The spin of five strongly repelling electrons on a seven-site cluster with 12 bonds

The seven sites have one orbital each, and the 12 bonds are 1–2–3–4–5–6, 1–4, 1–5, 1–6, 2–4, 2–5, 3–5 and 5–7. The Hamiltonian is H = −Σ tᵢⱼhᵢⱼ + U Σ nᵢ↑nᵢ↓, where hᵢⱼ = Σσ (c†ᵢσ cⱼσ + h.c.) hops along a bond. The hopping tᵢⱼ is −2 on 2–5 and 4–5, and −1 on the other bonds.

This finite Hubbard model holds five electrons, and E(S) is its lowest energy with total spin S. Which spin does the ground state have at large U, and from which U on can that be proved?

Each U that suffices for the proof is rounded up, as are bounds marked ≤. Ratios come from the printed numbers.

The one-electron levels are −2.857581, −1.412008, −1, −0.584878, 0.238983, 0.725141 and 4.890342. The fully polarized state fills the lowest five, for an energy of −5.6155 at any U. Let T be the hopping, P project on states with no doubly occupied site, and Q = 1 − P. At U = ∞ only PTP is left.

S | multiplets in P | in Q | lowest of T | lowest of PTP
1/2 | 105 | 385 | −9.5392 | −5.4917
3/2 | 84 | 140 | −8.7120 | −5.6263
5/2 | 21 | 0 | −5.6155 | −5.6155

The quartet wins at U = ∞, and since that state feels no repulsion, its energy E* ≈ −5.6263 is an upper bound at every U. For another spin, let γ be the height of PTP above E*, and κ the depth of T below E*, so that Q(H − E*)Q ≥ U − κ. With B = QTP, the Schur complement shows that this spin lies above E* once U > κ + ‖B(PTP − E*)⁻¹B†‖, and more crudely once U > κ + ‖B‖²/γ. For S = 1/2 the crude value is about 3.9129 + 37.75/0.1346. Keeping all of QHQ gives the exact U at which the spin passes E*. Each value is rounded up and verified (0.1 s in all), and covers every larger U. S = 5/2 has no states in Q, and stays above E*.

S | κ | γ | ‖B‖² | U that suffices: crude | with the resolvent | with all of QHQ
1/2 | 3.9129 | 0.1346 | 37.75 | 285 | 57.9 | 51.2

So the ground state is a quartet for every U ≥ 51.2. The crude test asks for 5.6 times that, and the resolvent for 1.13 times. The quartet's own energy is lower at finite U, and an upper bound found at one U holds for all smaller U. Using it in place of E* extends the proof a step at a time.

from U | E(3/2) ≤ | first other spin to reach it | proved down to U
51.2 | −5.6954 | 1/2 | 34.1
34.1 | −5.7343 | 1/2 | 28.8
28.8 | −5.7569 | 1/2 | 26.4
26.4 | −5.7706 | 1/2 | 25.1

Together these prove S = 3/2 for all U ≥ 25.1, and one more step would gain under 3%. Uncertified values of E(S) − E*, for the spins that depend on U, are:

U | S = 1/2 | S = 3/2
2 | −2.384 | −2.002
5 | −1.256 | −1.033
10 | −0.585 | −0.463
20 | −0.218 | −0.199
50 | −0.003 | −0.071
100 | 0.066 | −0.034
200 | 0.101 | −0.017

Other electron numbers N < 7 go the same way. Near ties at U = ∞ are left undecided.

N | E* | other S | κ | γ | ‖B‖² | U with the resolvent | with all of QHQ
2 | −4.5376 (S = 0) | 1 | −0.2680 | 0.2680 | 0.00 | 0 | 0
3 | −5.2696 (S = 3/2) | 1/2 | 1.8576 | 0.0337 | 34.02 | 120 | 115
4 | −5.8545 (S = 2) | 0 | 2.6847 | 0.7363 | 37.36 | 16.7 | 10.5
4 | the same | 1 | 2.2727 | 0.1632 | 34.36 | 23.6 | 18.6
6 | −4.890 (S = 2 or 3, within 0.01) | – | – | – | – | – | –